Ground state of 26 particles with the Coulomb repulsion 1/r on a hemisphere

26 identical classical particles lie on the part z ≥ 0 of the sphere ρ² + z² = 1 (ρ is the distance from the z axis). Each of the 325 pairs adds v = 1/r, with r the straight-line distance. Enclose the lowest energy E₀ over all configurations.

Bounds, including the cost of any other n, are rounded outwards (lower ones down, upper ones up). Gaps come from the printed bounds.

The tangent in r² at r = 1.44 gives v ≥ 1.0416 − 0.16745r² (rounded outwards). All points lie in a ball of squared radius 1, so Σ_pairs r² ≤ 676, and E₀ ≥ 225.3. A regular 26-gon at ρ = 1 has the distances 0.241, 0.479, 0.709, 0.929, 1.136, 1.326, 1.497, 1.646, 1.771, 1.87, 1.942, 1.985, 2. Unrounded, they give v = 4.148, 2.089, 1.410, 1.076, 0.8802, 0.7540, 0.6680, 0.6075, 0.5647, 0.5348, 0.5150, 0.5037, 0.5000, so E₀ ≤ 364.1.

The best of 600 numerical descents (point group Cs), with its particles grouped by place on the meridian, and with distances and energies from the unrounded positions:
particles | ρ | z | azimuths φ (°) | nearest r | Σv within
3 | 0.364 | 0.931 | 95 216 337 | 0.61 to 0.63 | 4.758
8 | 0.79 to 0.84 | 0.55 to 0.62 | 14 58 104 149 193 239 283 328 | 0.59 to 0.6 | 27.539
15 | 1 | 0 | 0 24 48 72 96 120 144 168 192 216 240 264 288 312 336 | 0.41 to 0.42 | 101.455
Pairs between rows add 27.568 (1 with 2), 32.673 (1 with 3), 102.973 (2 with 3). The total, verified and rounded up, gives E₀ ≤ 296.966.

Let K(x, x′) = Σ_m K_m(s, s′) cos m(φ − φ′), s being the place on the meridian. If each K_m is a positive semidefinite form in a few functions of s, then Σ_ij K, with i = j included, is a sum of squares. Subtracting it and sharing the one-body terms among the pairs gives E₀ ≥ 325 min [v − 2K(x, x′) + W(x) + W(x′)] with W = −K(x, x)/25. With functions adapted to the trial configuration above, a semidefinite program picks K at sampled positions, and the minimum is then bounded rigorously on small cells that cover all positions. Its dual, the relaxed optimum, is a pair distribution that no configuration need have. The table gives its (uncertified) particle count and mean z in zones cut midway between the rows above. Gaps are relative to 26a|v′(a)| = 62.5, with a = 0.416 the median nearest distance.
functions for m = 0, 1, … | relaxed optimum | lower bound | gap | seconds
4 2 2 1 1 | 4.21 at 0.84, 2.6 at 0.71, 19.19 at ≈0 | 274.2 | 36% | 4.3
5 3 3 2 2 1 1 | 1.36 at 0.96, 7.21 at 0.69, 17.43 at ≈0 | 287.63 | 15% | 6.0
7 5 5 4 3 3 2 2 1 1 | 3.23 at 0.91, 7.26 at 0.58, 15.51 at ≈0 | 294.99 | 3.2% | 5.2
9 7 7 6 6 5 5 4 4 3 3 2 1 1 | 3.2 at 0.92, 8.03 at 0.57, 14.77 at ≈0 | 296.868 | 0.16% | 10
12 10 9 9 8 8 7 7 6 6 5 4 4 4 3 2 2 1 1 | 3.26 at 0.92, 8.02 at 0.57, 14.72 at ≈0 | 296.908 | 0.093% | 18

A harmonic costs nothing on a thin ring where its own sum vanishes. On the trial's largest row, the unrounded angles give Σ_ij cos m(φ − φ′) = 6×10⁻⁷, 9×10⁻⁷, 0.004, 2×10⁻⁵, 0.002, 6×10⁻⁶, 0.003, 0.004, 4×10⁻⁶, 0.01, 0.0001, 0.07, 6×10⁻⁶, 0.0001 for m = 1 to 14. Of the best kernel's gap of 0.058 (with shares from unrounded values), 29% is the trial's Σ_ij K, led by m = 0 (13%) and m = 8 (10%). Passing from sampled positions to whole cells loses 52%, and the rest is pairs above the minimum.

The number n of particles with z > cos(13π/32) ≈ 0.29 is 11 in the trial and 11.28 in the best kernel's relaxed optimum. Once n is fixed, pairs with two, one or no particles there can have separate minima. For n = 11 a new kernel gives 55 × 0.897003 + 165 × 0.916862 + 105 × 0.917324 ≥ 296.936. One more kernel is made for n = 0 to 10 together and one for n = 12 to 26 together (87 s in all), and each n takes the best bound from any kernel, the earlier ones included:
n | E, at least
0 to 8 | 298.924
9 | 298.237
10 | 297.493
11 | 296.936
12 | 297.042
13 | 297.465
14 to 26 | 297.904
Every ground state thus has n = 11, and any other n costs at least 0.076 more. In all, 296.936 ≤ E₀ ≤ 296.966, a gap of 0.048% against the tangent's 115%.